SU(4) electrons at fillings 2/5, 2/3 and 5/3 of the lowest Landau level, with softened Coulomb repulsion

Electrons with four degenerate flavours on the infinite plane are confined to the lowest Landau level, with ν particles per flux quantum. Lengths are in magnetic lengths ℓ, and energies in e²/ℓ. The Coulomb law is softened over a length 1. The pair potential is v(r) = 1/√(r² + 1), with transform v̂(k) = 2π exp(−k)/k. We bound ε, the least interaction energy per particle less the uniform mean field, over all flavour states, in this projected model.

Bounds are rounded outwards: lower ones and their terms down, and upper ones (the trial states' energies) up. Gaps and percentages come from the printed numbers.

The guiding centres Rⱼ have a structure factor s = ⟨|Σⱼ exp(ik·Rⱼ)|²⟩/N ≥ 0, averaged over angles and without the mean density's peak. Write x = k² and [f] = ∫s f exp(−x/2) dx. A particle has on average aₘ = 2ν − 2(−1)ᵐ + [Lₘ] ≥ 0 partners of relative angular momentum m, with Laguerre's Lₘ(x). Swapping a pair's flavours gives −(−1)ᵐ, so the SU(4) generators' structure factor, also nonnegative, has moments [Lₘ]′ = 15/2 − (5/4)aₘ for even m and −15/2 + (3/4)aₘ for odd m. With U = v̂/(4π), ε = ε₀ + [U]/2, where ε₀ = −½∫U exp(−x/2) dx = −0.32784, rounded down. Since s ≥ 0, any W ≤ U has [W] ≤ [U], and any Y ≥ 0 has [Y] ≥ 0. A certificate is a W whose moment the constraints bound from below. Interval arithmetic proves each inequality for all x > 0.

ν = 2/5.
W = 0.088L₀ + 0.019L₁ = 0.107 − 0.019x ≤ U

x | 0.5 | 1 | 2 | 3.3 | 7 | 10 | 15
U | 0.3487 | 0.1839 | 0.0860 | 0.0447 | 0.0134 | 0.0067 | 0.0027
W | 0.0975 | 0.0880 | 0.0690 | 0.0443 | −0.0260 | −0.0830 | −0.1780

So [W] = 0.138 − 0.214ν + 0.088a₀ + 0.019a₁, and ε ≥ −0.32784 + 0.02620 = −0.30164.

ν = 2/3.
W = 0.043L₀ + 0.0051L₁ = 0.0481 − 0.0051x ≤ U

x | 0.5 | 1 | 2 | 4 | 6 | 10 | 15
U | 0.3487 | 0.1839 | 0.0860 | 0.0338 | 0.0176 | 0.0067 | 0.0027
W | 0.0456 | 0.0430 | 0.0379 | 0.0277 | 0.0175 | −0.0029 | −0.0284

So [W] = 0.0758 − 0.0962ν + 0.043a₀ + 0.0051a₁, and ε ≥ −0.32784 + 0.00583 = −0.32201.

ν = 5/3. No short certificate was found that gains much.

Upper bounds come from Hartree–Fock states with full flavours and one partly filled. Uniform occupation f of a flavour gives its particles fε₀.

State | ν = 2/5 | ν = 2/3 | ν = 5/3
uniform occupation | −0.1311 | −0.2185 | −0.2841
stripes | −0.2519 (period 4.4) | −0.2840 (period 4.5) | −0.3103 (period 4.5)
triangular Wigner crystal | −0.2670 | −0.2944 (of holes) | −0.3144 (of holes)
triangular crystal of 2-particle bubbles | −0.2548 | −0.2834 (of holes) | −0.3100 (of holes)

Optimized lower bounds follow, first from the pair constraints up to a given m, and last with one group of them left out.

Constraints | ν = 2/5 | ν = 2/3 | ν = 5/3 | Time
s ≥ 0 alone | −0.3279 | −0.3279 | −0.3279 | –
m ≤ 1 | −0.3014 | −0.3220 | −0.3279 | 0.05 s
m ≤ 3 | −0.2992 | −0.3220 | −0.3279 | 0.05 s
m ≤ 5 | −0.2992 | −0.3218 | −0.3279 | 0.08 s
m ≤ 7 | −0.2992 | −0.3218 | −0.3279 | 0.09 s
m ≤ 11 | −0.2991 | −0.3218 | −0.3279 | 0.2 s
m ≤ 15 | −0.2991 | −0.3217 | −0.3279 | 0.2 s
m ≤ 19 | −0.2991 | −0.3217 | −0.3279 | 0.2 s
m ≤ 18 without aₘ ≥ 0 | −0.3279 | −0.3279 | −0.3279 | –
m ≤ 19 without the flavour channel | −0.2991 | −0.3217 | −0.3279 | –

With gaps relative to the best trial energy:
At ν = 2/5, −0.2991 ≤ ε ≤ −0.2670 (12%); at maximal polarization, the pair constraints of the one partly filled flavour give ε ≥ −0.2976.
At ν = 2/3, −0.3217 ≤ ε ≤ −0.2944 (9.3%); at maximal polarization, the pair constraints of the one partly filled flavour give ε ≥ −0.3074.
At ν = 5/3, −0.3279 ≤ ε ≤ −0.3144 (4.3%); at maximal polarization, the pair constraints of the one partly filled flavour give ε ≥ −0.3197.

The first amplitudes at the relaxations' optima are uncertified, and 0 means under 0.0005. They're left out for ν = 5/3.

m | 0 | 1 | 2 | 3 | 4 | 5 | 6 | 7
pseudopotential Vₘ | 0.546 | 0.386 | 0.310 | 0.264 | 0.234 | 0.212 | 0.196 | 0.182
ν = 2/5: aₘ with pair constraints | 0 | 0 | 0 | 0.07 | 5.83 | 0 | 0 | 0
in the best trial state | 0 | 0.58 | 0 | 2.01 | 0 | 2.12 | 0 | 1.28
ν = 2/3: aₘ with pair constraints | 0 | 0 | 4.56 | 1.26 | 0 | 0 | 0 | 1.56
in the best trial state | 0 | 2.14 | 0 | 2.70 | 0 | 3.04 | 0 | 2.76